LiH₃⁵⁺ as a chain of two pairs: a lower bound from the local energy of a combination of Slater functions

An electron moves around these fixed nuclei, with positions (x, y, z) in bohr:
  1: charge 3 at (0, 0, −0.33)
  2: charge 1 at (0, 0, 1.07)
  3: charge 1 at (0, 0, 3.17)
  4: charge 1 at (0, 0, 4.57)
E is the ground-state energy. In atomic units, without the constant repulsion between the nuclei, H = −∇²/2 + V, where V is the sum over the nuclei of −(charge)/(distance from the nucleus). Write Δ for ∇².
A variational calculation with many Gaussians gives E ≈ −5.718 (computed). The task is to prove a lower bound without a basis set.

Terms that are alike share a coefficient, and are written as sums:
  Σ is over all the nuclei
  Σ_A is over nucleus 1
  Σ_B is over nucleus 2
  Σ_C is over nucleus 3
  Σ_K is over the pair (1, 2), 1.4 apart
  Σ_L is over the pair (3, 4), 1.4 apart
  Σ_M is over the pair (2, 3), 2.1 apart
Inside a sum, a is the electron's distance from the first nucleus and b from the second. So |∇a| = 1 and Δa = 2/a, and c = ∇a·∇b is the cosine of the angle between the directions to the two nuclei. Also r² = x² + y² + z².

For a positive function P, which may have cusps but no kink across a surface, the local energy of φ = P is
  W = Hφ/φ = V − ΔP/(2P).
For any state ψ, integration by parts gives ⟨ψ|H − W|ψ⟩ = ∫|∇ψ − ψ∇φ/φ|²/2 ≥ 0, so E ≥ inf W (Barta's inequality). If P is a linear combination of fixed functions, W ≥ a given bound is one linear constraint on the coefficients for each point, so the best bound comes from linear programs, and needs no integrals. Only a few constraints are active. Adding a multiple of f to P changes W at the rate ((V − W)f − Δf/2)/P. The sum of these rates, weighted by the active constraints' Lagrange multipliers, is the rate at which the best bound starts to change, so it gives the coefficient's sign. The exception is an f that outgrows P far away, as a negative coefficient would then make P negative. Limits are for ε → 0⁺. Where W diverges, the constraint is that its leading coefficient is not negative, and the rates are those of that coefficient. The rates use the printed coefficients. Multipliers and optimized values are only computed. The multipliers add up to 1, apart from those where W diverges, and negligible ones are left out. “Proved” means that P > 0 and W ≥ the bound were verified for all configurations by interval arithmetic on boxes, with 1/r as a coordinate far away, and with each pole bounded through its coefficient. Proved bounds are rounded down, and the gaps and their percentages come from the bounds and E as printed.

Far away, W tends to −k²/2 if P falls off as exp(−kr), so the bound can only approach E if k ≤ √(−2E) ≈ 3.38. Start with equal orbitals on all the nuclei, P = Σ(exp(−3.1a)). At a nucleus, W has a pole with coefficient 3.1/P minus the charge. For one nucleus of each kind:
  nucleus 1: P ≈ 1.013, coefficient 0.060
  nucleus 2: P ≈ 1.015, coefficient 2.054
  nucleus 3: P ≈ 1.015, coefficient 2.054
  nucleus 4: P ≈ 1.013, coefficient 2.060
No pole is negative, and E ≥ −6.94 is proved, which leaves a gap of 1.2 to the computed E. W is lowest at (0, 0, 0.23), 0.56 from nucleus 1, which is constraint (1).

Each new term comes from a scan of simple ones, with exponents and constants sized from the variational calculation. Every candidate in turn is added, with all the coefficients roughly optimized, and is set aside if that fails or makes them very large. One of the rest is picked by how close its bound comes to the computed E, with a penalty for a long formula. The other candidates shown are sampled afterwards, favouring those that gain, but leaving out any that beat it or nearly tie. Pairs of the candidates shown are tried too, though some may be skipped. A pair is kept only if it looks clearly better than those tried that include the term picked and have no tiny coefficient. The search also tries dropping a term that it added earlier. These tries are reported only when they are adopted.

Round 1. About 130 candidates are tried for a term βf, including these:
  f = Σ_K(exp(−1.55a − 1.55b)/(a + b)), Δf = Σ_K((−3.1/(a(a + b)) − 3.1/(b(a + b)) + 4.805(1 + c)/(a + b) − 2/(a(a + b)²) − 2/(b(a + b)²) + 6.2(1 + c)/(a + b)² + 4(1 + c)/(a + b)³) exp(−1.55a − 1.55b)).
  f = Σ_L(a² exp(−3.1b)), Δf = Σ_L((6 − 6.2a²/b + 9.61a² − 12.4ac) exp(−3.1b)). It outgrows P far away, so β ≥ 0.
  f = Σ_L((a − b)² exp(−1.55a − 1.55b)), Δf = Σ_L((4(a − b)/a − 3.1(a − b)²/a − 4(a − b)/b − 3.1(a − b)²/b + 4(1 − c) + 4.805(1 + c)(a − b)²) exp(−1.55a − 1.55b)).
  f = Σ_B(exp(−3.1a)), Δf = Σ_B((9.61 − 6.2/a) exp(−3.1a)).
  f = Σ_K(exp(−0.62a − 2.48b)), Δf = Σ_K((−1.24/a − 4.96/b + 0.3844(17 + 8c)) exp(−0.62a − 2.48b)).
  f = Σ_M(exp(−3.1a)/(1 + b)), Δf = Σ_M((−6.2/(a(1 + b)) + 9.61/(1 + b) − 2/(b(1 + b)²) + 6.2c/(1 + b)² + 2/(1 + b)³) exp(−3.1a)).
  f = Σ_M(a² exp(−3.1b)), Δf = Σ_M((6 − 6.2a²/b + 9.61a² − 12.4ac) exp(−3.1b)). It outgrows P far away, so β ≥ 0.
With all the coefficients optimized again:
  f | rate at (1) | best β | bound
  Σ_K(exp(−1.55a − 1.55b)/(a + b)) | 2.1 | 0.98 | −6.21
  Σ_L(a² exp(−3.1b)) | −0.00012 | no gain (meaning under about 1% of what is left to gain)
  Σ_L((a − b)² exp(−1.55a − 1.55b)) | −0.00039 | no gain
  Σ_B(exp(−3.1a)) | −0.38 | −0.76 | −6.69
  Σ_K(exp(−0.62a − 2.48b)) | 0.75 | 0.66 | −6.73
  Σ_M(exp(−3.1a)/(1 + b)) | −0.15 | −1.4 | −6.70
  Σ_M(a² exp(−3.1b)) | −0.00025 | no gain
Keep Σ_K(exp(−1.55a − 1.55b)/(a + b)), so that P = Σ(exp(−3.1a)) + β Σ_K(exp(−1.55a − 1.55b)/(a + b)).
With β = 0.9, E ≥ −6.23 is proved, which leaves a gap of 0.51.

Round 2. About 120 candidates are tried for a term γf, including these:
  f = Σ_K(exp(−3.1b)/(1 + a)), Δf = Σ_K((−6.2/(b(1 + a)) + 9.61/(1 + a) − 2/(a(1 + a)²) + 6.2c/(1 + a)² + 2/(1 + a)³) exp(−3.1b)).
  f = Σ_K(exp(−3.1b)/(0.5 + a)), Δf = Σ_K((−6.2/(b(0.5 + a)) + 9.61/(0.5 + a) − 2/(a(0.5 + a)²) + 6.2c/(0.5 + a)² + 2/(0.5 + a)³) exp(−3.1b)).
  f = Σ_M((a + b)² exp(−1.55a − 1.55b)), Δf = Σ_M((4(a + b)/a − 3.1(a + b)²/a + 4(a + b)/b − 3.1(a + b)²/b + 4(1 + c) − 12.4(1 + c)(a + b) + 4.805(1 + c)(a + b)²) exp(−1.55a − 1.55b)). It outgrows P far away, so γ ≥ 0.
  f = Σ_A(exp(−3.1a)), Δf = Σ_A((9.61 − 6.2/a) exp(−3.1a)).
With all the coefficients optimized again:
  f | best γ | bound
  Σ_K(exp(−3.1b)/(1 + a)) | −2.3 | −5.95
  Σ_K(exp(−3.1b)/(0.5 + a)) | −1.7 | −5.92
  Σ_M((a + b)² exp(−1.55a − 1.55b)) | no gain
  Σ_A(exp(−3.1a)) | 3.8 | −6.09
Keep Σ_K(exp(−3.1b)/(0.5 + a)), so that P = Σ(exp(−3.1a)) + β Σ_K(exp(−1.55a − 1.55b)/(a + b)) + γ Σ_K(exp(−3.1b)/(0.5 + a)).
With γ = −1.66 and β = 1.47, E ≥ −5.93 is proved, which leaves a gap of 0.21.
At the optimum, the active constraints are:
  (1) (0.69, 0, −0.15), 0.71 from nucleus 1: multiplier 0.95
  (2) (0, 0, −0.48), 0.15 from nucleus 1: multiplier 0.03
  (3) (0, 0, 0.72), 0.35 from nucleus 2: multiplier 0.02

Round 3. So far k = 3.1. Try other values in P = Σ(exp(−ka)) + β Σ_K(exp(−0.5ka − 0.5kb)/(a + b)) + γ Σ_K(exp(−kb)/(0.5 + a)), optimizing the coefficients for each:
  k = 2.4: set aside (meaning that the optimization failed, or made a coefficient far larger)
  k = 2.7: −20.506
  k = 2.9: −12.517
  k = 3.1: −5.918
  k = 3.3: −6.320
So k stays at 3.1.

Round 4. About 120 candidates are tried for a term δf, including these:
  f = Σ_K(exp(−3a − 3b)), Δf = Σ_K((−6/a − 6/b + 18 + 18c) exp(−3a − 3b)).
  f = Σ_M(exp(−3.1b)/(0.5 + a)), Δf = Σ_M((−6.2/(b(0.5 + a)) + 9.61/(0.5 + a) − 2/(a(0.5 + a)²) + 6.2c/(0.5 + a)² + 2/(0.5 + a)³) exp(−3.1b)).
  f = Σ_K((b − a) exp(−3.1b)), Δf = Σ_K((−2/a + 2/b − 6.2(b − a)/b + 6.2(c − 1) + 9.61(b − a)) exp(−3.1b)).
  f = Σ_M((a − b)² exp(−1.55a − 1.55b)), Δf = Σ_M((4(a − b)/a − 3.1(a − b)²/a − 4(a − b)/b − 3.1(a − b)²/b + 4(1 − c) + 4.805(1 + c)(a − b)²) exp(−1.55a − 1.55b)).
  f = Σ_M(exp(−3a − 3b)), Δf = Σ_M((−6/a − 6/b + 18 + 18c) exp(−3a − 3b)).
With all the coefficients optimized again:
  f | rates at (1), (2), (3) | weighted sum | best δ | bound
  Σ_K(exp(−3a − 3b)) | −0.060, −0.10, 1.2 | −0.036 | −2.0 | −5.872
  Σ_M(exp(−3.1b)/(0.5 + a)) | −0.00053, −0.00018, −0.025 | −0.0010 | no gain
  Σ_K((b − a) exp(−3.1b)) | 0.15, −0.23, 4.5 | 0.23 | 0.13 | −5.898
  Σ_M((a − b)² exp(−1.55a − 1.55b)) | −0.040, −0.037, 0.89 | −0.021 | −1.4 | −5.895
  Σ_M(exp(−3a − 3b)) | −0.000061, −0.0000075, −0.015 | −0.00036 | no gain
Keep Σ_K(exp(−3a − 3b)), so that P = Σ(exp(−3.1a)) + β Σ_K(exp(−1.55a − 1.55b)/(a + b)) + γ Σ_K(exp(−3.1b)/(0.5 + a)) + δ Σ_K(exp(−3a − 3b)).
With δ = −2, γ = −1.4 and β = 1.59, E ≥ −5.875 is proved, which leaves a gap of 0.16.
At the optimum, the active constraints are:
  (1) (0.33, 0, −0.31), 0.33 from nucleus 1: multiplier 0.95
  (2) (0, 0, 0.57), 0.50 from nucleus 2: multiplier 0.05

Round 5. About 120 candidates are tried for a term ηf, including these:
  f = Σ_K(exp(−3.1a − 1.55b)), Δf = Σ_K((−6.2/a − 3.1/b + 2.4025(5 + 4c)) exp(−3.1a − 1.55b)).
  f = Σ_A(a² exp(−6a)), Δf = Σ_A((6 − 36a + 36a²) exp(−6a)).
  f = Σ_K(exp(−2.48a − 0.62b)), Δf = Σ_K((−4.96/a − 1.24/b + 0.3844(17 + 8c)) exp(−2.48a − 0.62b)).
  f = Σ_A(exp(−3.1a)).
  f = Σ_K(exp(−1.55a − 3.1b)), Δf = Σ_K((−3.1/a − 6.2/b + 2.4025(5 + 4c)) exp(−1.55a − 3.1b)).
With all the coefficients optimized again:
  f | rates at (1), (2) | weighted sum | best η | bound
  Σ_K(exp(−3.1a − 1.55b)) | −0.076, 0.92 | −0.026 | no gain
  Σ_A(a² exp(−6a)) | 0.17, −0.041 | 0.16 | 0.022 | −5.869
  Σ_K(exp(−2.48a − 0.62b)) | 0.0039, 1.0 | 0.054 | 0.035 | −5.871
  Σ_A(exp(−3.1a)) | 0.16, −0.56 | 0.12 | 3.8 | −5.803
  Σ_K(exp(−1.55a − 3.1b)) | −0.080, 2.2 | 0.034 | 1.6 | −5.823
Keep Σ_A(exp(−3.1a)), so that P = Σ(exp(−3.1a)) + β Σ_K(exp(−1.55a − 1.55b)/(a + b)) + γ Σ_K(exp(−3.1b)/(0.5 + a)) + δ Σ_K(exp(−3a − 3b)) + η Σ_A(exp(−3.1a)).
With η = 3.8, δ = −15, γ = −1.9 and β = 6.41, E ≥ −5.804 is proved, which leaves a gap of 0.086.
At the optimum, the active constraints are:
  (1) (0.32, 0, −0.19), 0.35 from nucleus 1: multiplier 0.965
  (2) (1.54, 0, 0.35), 1.7 from nuclei 1 and 2: multiplier 0.03
  (3) (0, 0, 0.87), 0.20 from nucleus 2: multiplier 0.005

Round 6. About 120 candidates are tried for a term ζf, including these:
  f = Σ_K((a − b) exp(−3.1a)), Δf = Σ_K((2/a − 6.2(a − b)/a − 2/b + 6.2(c − 1) + 9.61(a − b)) exp(−3.1a)).
  f = Σ_K((b − a) exp(−3.1b)).
  f = Σ_L(exp(−2.48a − 0.62b)), Δf = Σ_L((−4.96/a − 1.24/b + 0.3844(17 + 8c)) exp(−2.48a − 0.62b)).
  f = Σ_C(a exp(−3.1a)), Δf = Σ_C((2/a − 12.4 + 9.61a) exp(−3.1a)). It outgrows P far away, so ζ ≥ 0.
  f = Σ_K(exp(−3.1a − 1.55b)).
With all the coefficients optimized again:
  f | rates at (1), (2), (3) | weighted sum | best ζ | bound
  Σ_K((a − b) exp(−3.1a)) | 0.28, 0.16, 0.40 | 0.28 | 0.11 | −5.774
  Σ_K((b − a) exp(−3.1b)) | −0.0046, 0.15, −9.6 | −0.048 | −0.039 | −5.802
  Σ_L(exp(−2.48a − 0.62b)) | −0.000053, −0.00058, −0.0057 | −0.000097 | no gain
  Σ_C(a exp(−3.1a)) | −0.00038, −0.00031, −0.025 | −0.00050 | no gain
  Σ_K(exp(−3.1a − 1.55b)) | 0.020, −0.038, 0.34 | 0.020 | 0.38 | −5.798
Keep Σ_K((a − b) exp(−3.1a)), so that P = Σ(exp(−3.1a)) + β Σ_K(exp(−1.55a − 1.55b)/(a + b)) + γ Σ_K(exp(−3.1b)/(0.5 + a)) + δ Σ_K(exp(−3a − 3b)) + η Σ_A(exp(−3.1a)) + ζ Σ_K((a − b) exp(−3.1a)).
With ζ = 0.11, η = 3, δ = −10, γ = −1.5 and β = 4.12, E ≥ −5.776 is proved, which leaves a gap of 0.058.

In all, P = Σ(exp(−3.1a)) + 4.12 Σ_K(exp(−1.55a − 1.55b)/(a + b)) − 1.5 Σ_K(exp(−3.1b)/(0.5 + a)) − 10 Σ_K(exp(−3a − 3b)) + 3 Σ_A(exp(−3.1a)) + 0.11 Σ_K((a − b) exp(−3.1a))
gives E ≥ −5.776. The gap is 1.0% of the binding energy, −E.